Frustrating spins 1/2 on a bow tie

All 5 sites have spin s = 1/2. H = Σ J Sᵢ·Sⱼ over 6 bonds:
J = 1 on 1–2, 1–4, 2–3, 4–5
J = x on 1–3, 1–5
As x rises from 0, bound the first point x* at which the ground state's total spin changes.

Bounds are rounded outwards (lower ones down, upper ones up), and the intercepts and slopes of the states' lines are rounded up.

Write H = A + xB. For x ≤ 0, Lieb–Mattis applies to the sublattices {1,3,5} and {2,4}, of spins 3×1/2 = 3/2 and 2×1/2 = 1, so S = 1/2. Let E be the lowest energy with S = 1/2, and F that of the other 2 sectors. Certified diagonalization (<0.1 s) gives, at x = 0:
S | multiplets | energy ≥ | slope ⟨B⟩ ≤
1/2 | 5 | −1.928 | 0.442
3/2 | 4 | −0.810 | 0.310
5/2 | 1 | 0.999 | 0.501

Split B into solvable pieces, with S(…) summing spins:
  S₁·S(3,5) ≥ −(1/2)×(1 + 1) = −1
So B ≥ −1. By Weyl, F ≥ −0.81 − x while E's state at x = 0 gives E ≤ −1.927 + 0.442x, so x* ≥ 1.117/1.442 ≥ 0.774.

E and F are concave, so they lie above their chords and below their states' lines ⟨A⟩ + x⟨B⟩. The spin holds while one of E's lines is under F's chords, and has changed once one of F's lines is under E's chords.
x = 2: E ≥ −2.442 with line −0.518 − 0.961x, and F ≥ −1.896 (S = 3/2) with line 0.023 − 0.959x.
  [0, 2] is safe: at worst, where two of E's lines meet at 1.409/1.403, −1.483 < −1.356.

So S = 1/2 for every x up to 2, and x* is larger, if it exists. Classical spins start to cant near 0.500. Further diagonalization finds a ground state with S = 1/2 at x = 3, 5 and 10.